Density-matrix bounds for H₂BGeH₂ as it twists about B–Ge, (3e, 4o)

The model geometry is planar C2v, with these bond lengths in Å: B–Ge 1.98; B–H1, B–H2 1.20; Ge–H3, Ge–H4 1.54. Angles: H1–B–Ge 119°, H3–Ge–B 125°. From there the two halves turn rigidly about B–Ge, until the dihedral H1–B–Ge–H3 is θ = 180°, 160°, 140°, 125°, 110°, 100° and 90°. At each point H is the Coulomb Hamiltonian of 3 electrons in the 4 natural orbitals of a ²B CASSCF/cc-pVDZ solution, with 19 inner orbitals (11 a, 8 b) kept full. This finite model is defined by its integrals in double precision, and its lower bounds say nothing about the continuum.

Orbitals at 180° (C2 labels; main atomic weights):
1 (a): σ(B–Ge); Ge 4p 36%, B 2p 31%, B 2s 15%
2 (b): π(B–Ge); Ge 4p 76%, B 2p 23%
3 (a): σ*(B–Ge); Ge 4s 28%, B 2p 24%, B 2s 16%, non-valence 14%
4 (b): π*(B–Ge); B 2p 53%, Ge 4p 19%, non-valence 28%

E(θ) is H's lowest doublet eigenvalue, in millihartree (mEh) from −2102.285 hartree. The correlation energy will mean its depth below Φ, the high-spin determinant of these orbitals with most weight in that state. How do the lower bounds hold up along this path, and what do they prove about its shape?

Energy bounds are rounded outwards (lower ones down, upper ones up). The gaps and percentages that follow come from the printed numbers, and are rounded up where marked ≤.

⟨H⟩ is linear in the one- and two-electron density matrices (the moments), so its minimum under conditions that every state obeys is a lower bound, here certified in interval arithmetic. The minimizing moments are called the optimum. With annihilators a, occupations n = a†a and their total N, ⟨B†B⟩ ≥ 0 for any linear combination B of monomials aa (D), a†a† (Q) or a†a (G). For aaa (T1) or a†aa (T2), the three-electron terms cancel in ⟨B†B + BB†⟩ ≥ 0. With S_z = S = 1/2, the sum rules are ⟨X(N↑ − 2)⟩ = ⟨X(N↓ − 1)⟩ = ⟨XS₊⟩ = 0 for X = 1 or a†a.

Full CI gives the trial state Ψ (²B), which is numerically exact, so the gaps below are the lower bounds' own slack.
θ | natural occupations | weight of Φ | correlation energy | E ≤
180° | 1.97 1.00 0.02 0.01 | 0.98 | 19.1 | −19.213
160° | 1.97 1.00 0.02 0.01 | 0.98 | 19.1 | −16.993
140° | 1.97 1.00 0.02 0.01 | 0.98 | 18.9 | −10.483
125° | 1.97 1.00 0.02 0.01 | 0.98 | 18.7 | −3.320
110° | 1.97 1.00 0.02 0.01 | 0.98 | 18.5 | 4.242
100° | 1.97 1.00 0.02 0.01 | 0.98 | 18.3 | 7.996
90° | 1.97 1.00 0.02 0.02 | 0.98 | 18.3 | 9.419

Lower bounds, with each gap as a share of the correlation energy:
θ | DQ | DQG | DQG+T1 | DQG+T1+T2
180° | −37.14 (94%) | −19.332 (0.62%) | −19.214 (≤ 0.0053%) | −19.214 (≤ 0.0053%)
160° | −34.64 (92%) | −17.107 (0.60%) | −16.994 (≤ 0.0053%) | −16.994 (≤ 0.0053%)
140° | −26.96 (87%) | −10.577 (0.50%) | −10.484 (≤ 0.0053%) | −10.484 (≤ 0.0053%)
125° | −17.31 (75%) | −3.380 (0.32%) | −3.321 (≤ 0.0054%) | −3.321 (≤ 0.0054%)
110° | −4.21 (46%) | 4.227 (0.081%) | 4.241 (≤ 0.0055%) | 4.241 (≤ 0.0055%)
100° | 3.82 (23%) | 7.994 (≤ 0.011%) | 7.995 (≤ 0.0055%) | 7.995 (≤ 0.0055%)
90° | 8.076 (7.3%) | 9.418 (≤ 0.0055%) | 9.418 (≤ 0.0055%) | 9.418 (≤ 0.0055%)
mean seconds | 0.01 | 0.03 | 0.03 | 0.09

Next is the DQG optimum, uncertified. An eigenvalue is the least value of a condition's mean square over B with coefficients of norm 1 (– if above −10⁻⁵). Points where its gap is at most 0.002 mEh are left out.
θ | DQG gap | largest difference from Ψ's occupations | T1 eigenvalue | T2 eigenvalue | gap closed by T1
180° | 0.119 | 0.0004 | −0.00024 | −0.00025 | 99.2%
160° | 0.114 | 0.0004 | −0.00023 | −0.00024 | 99.1%
140° | 0.094 | 0.0004 | −0.00020 | −0.00022 | 99%
125° | 0.060 | 0.0002 | −0.00015 | −0.00018 | 98%
110° | 0.015 | 0.0001 | −0.00007 | −0.00009 | 93%

At 180°, where the DQG gap is largest in mEh, Ψ has the leading weights |2100⟩ 0.982, |0120⟩ 0.0070, |1011⟩ 0.0062 (digits are occupations of that point's natural orbitals, in order). The DQG optimum violates T1, for example on orbitals 1 [σ(B–Ge)], 2 [π(B–Ge)], 3 [σ*(B–Ge)] and 4 [π*(B–Ge)]. Take B₁ = a₄↑a₃↓a₃↑, B₂ = a₃↑a₂↑a₁↓ and B₃ = a₃↓a₂↑a₁↑ (braces are anticommutators).
rounded mean of | Ψ | DQG
{B₁†, B₁} = n₃↑n₃↓n₄↑ + (1−n₃↑)(1−n₃↓)(1−n₄↑) = 1 − n₃↑ − n₃↓ − n₄↑ + n₃↑n₃↓ + n₃↑n₄↑ + n₃↓n₄↑ | 0.98228 | 0.98211
{B₂†, B₂} = n₁↓n₂↑n₃↑ + (1−n₁↓)(1−n₂↑)(1−n₃↑) | 0.00382 | 0.00389
{B₃†, B₃} = n₁↑n₂↑n₃↓ + (1−n₁↑)(1−n₂↑)(1−n₃↓) | 0.00279 | 0.00289
{B₁†, B₂} = [n₃↑ + (1−n₃↑)]a†₃↓a†₄↑a₂↑a₁↓ = a†₃↓a†₄↑a₂↑a₁↓ | −0.05934 | −0.06049
{B₁†, B₃} = −[n₃↓ + (1−n₃↓)]a†₃↑a†₄↑a₂↑a₁↑ = −a†₃↑a†₄↑a₂↑a₁↑ | 0.04979 | 0.05126
{B₂†, B₃} = [n₂↑ + (1−n₂↑)]a†₁↓a†₃↑a₃↓a₁↑ = a†₁↓a†₃↑a₃↓a₁↑ | −0.00275 | −0.00281
For B = B₁ + 9B₂ − 8B₃, the last column gives ⟨B†B + BB†⟩ = 0.98211 + 81×0.00389 + 64×0.00289 − 18×0.06049 − 16×0.05126 + 144×0.00281 = −0.02218, against 0.00150 in Ψ. Alone, this 3×3 block gives E ≥ −19.277, closing 46% of the gap.

One point's lower bound and another's upper bound enclose E(90°) − E(180°), which the trial energies put at 28.632.
conditions | at least | at most | width over that
DQG | 9.418 − (−19.213) = 28.631 | 9.419 − (−19.332) = 28.751 | 0.42%
DQG+T1 | 9.418 − (−19.213) = 28.631 | 9.419 − (−19.214) = 28.633 | 0.0070%
DQG+T1+T2 | 9.418 − (−19.213) = 28.631 | 9.419 − (−19.214) = 28.633 | 0.0070%
DQG proves that 180° is the lowest of these points in this orbital space, whereas DQ cannot rule out 160° or 140°.